Lower bounds from smaller clusters, for charges (+3, −2, −1, −1) of masses (10, 1.5, 1, 1)

Four point charges move in continuous three-dimensional space, with H = Σ pᵢ²/2mᵢ + Σᵢ<ⱼ qᵢqⱼ/rᵢⱼ and ħ = 1. Particles 1 to 4 have charges +3, −2, −1, −1 and masses 10, 1.5, 1, 1. E is the bottom of the spectrum, at zero total momentum, with identical particles symmetric in space. Labels such as 12 name groups of particles. Bound E by splitting H.

Bounds are rounded outwards (lower ones down, upper ones up). Gaps, and percentages of them, come from the printed numbers.

If H is split into pieces, E is at least the sum of their ground energies. An attraction −g/r with kinetic energy νk²/2, where the momentum k is conjugate to the separation, has the ground energy −g²/(2ν). An isolated pair has ν = 1/mᵢ + 1/mⱼ:
attracting pairs | g | ν | energy alone
12 | 6 | 23/30 | −23.48
13, 14 | 3 | 1.1 | −45/11

Drop the repulsions (23, 24, 34) and divide each particle's kinetic energy equally among its attractions. Rounded down, the pairs get ν₁₂ = 0.7; ν₁₃ = ν₁₄ = 31/30, so E ≥ −½[36/0.7 + 2 × 9/(31/30)] ≥ −34.424. Better, particle 1 gives all to 12. Then ν₁₂ = 23/30; ν₁₃ = ν₁₄ = 1, and E ≥ −½[36/(23/30) + 2 × 9/1] ≥ −32.479.

At zero total momentum p₁ can be eliminated, and any combination Σcₙpₙ with cⱼ − cᵢ = 1 (and c₁ = 0) is conjugate to the separation of i and j. A semidefinite program picks
k₁₂ = p₂ + 0.11p₃ + 0.11p₄, ν₁₂ = 0.761
k₁₃ = 0.01p₂ + p₃ + 0.04p₄, ν₁₃ = 1.082
k₁₄ = 0.01p₂ + 0.04p₃ + p₄, ν₁₄ = 1.082
To three decimals, Σνk² is 0.761p₂² + 1.093p₃² + 1.093p₄² + 0.19p₂·p₃ + 0.19p₂·p₄ + 0.192p₃·p₄, and twice the kinetic energy is 0.767p₂² + 1.1p₃² + 1.1p₄² + 0.2p₂·p₃ + 0.2p₂·p₄ + 0.2p₃·p₄. Unrounded, the latter minus the former is positive semidefinite. So E ≥ −½[36/0.761 + 2 × 9/1.082] ≥ −31.972.

A triple can also keep part of a repulsion. Each takes a positive part of the kinetic form, which fixes its three ν (rounded here, with their shares of the isolated values; the rest of each is spent in triples that lack that pair). Its energy is at least inf (hφ)/φ for its Hamiltonian h and any φ > 0 (Barta). Here log φ is a polynomial of 255 terms in compactified distances, and Bernstein expansions verify the infimum. With optimized shares:
123 (and likewise 124): potential −3/r₁₂ − 2.07/r₁₃ + 2/r₂₃, with ν₁₂ = 0.3833 (50%), ν₁₃ = 0.3532 (32%), ν₂₃ = 0.5677 (34%). Its pair 12 alone would have −11.74, and the triple is above −11.7884.
134: potential −0.93/r₁₃ − 0.93/r₁₄ + 1/r₃₄, with ν₁₃ = 0.7460 (68%), ν₁₄ = 0.7460 (68%), ν₃₄ = 1.2710 (64%). Its pair 13 alone would have −0.5797, and the triple is above −0.5884.
So E ≥ −2 × 11.7884 − 0.5884 ≥ −24.166.

From above, 200 correlated Gaussians give E ≤ −24.023, in ball arithmetic. Relative to that energy:
pieces | E ≥ | gap | seconds
pairs, equal shares | −34.424 | 43% | –
pairs, tuned shares | −32.479 | 35% | –
pairs, mixed momenta | −31.972 | 33% | 0.02
triples | −24.166 | 0.60% | 33
Thus −24.166 ≤ E ≤ −24.023, from the row for triples. Triples close 98% of the gap that pairs leave.

The rest is uncertified. The triples' own trial energies add up to −24.072, so up to about 66% of their gap comes from bounding them, and the rest from the splitting. With the repulsions dropped, the best triples would give about −31.8. In the Gaussian state the repulsion is 2.79 (23, 24) and 0.315 (34), or 39% of the pairs' gap of 7.949. Each triple's mean in that state exceeds its bound. The last column is the loss, relative to |E|, of the best splitting without that triple and its copies.
triple | mean | excess, over all copies | loss without it
123 (×2) | −11.7295 | 0.1178 | 25%
134 | −0.5647 | 0.0237 | 1.9%

The relaxations' optimal ⟨1/r⟩, beside the Gaussian state's:
pairs | coupling | pairs' optimum | triples' optimum | Gaussians
12 | −6 | 7.88 | 7.8 | 7.80
13, 14 | −3 | 2.77 | 0.74 | 0.724
23, 24 | +2 | dropped | 0.69 | 0.698
34 | +1 | dropped | 0.22 | 0.315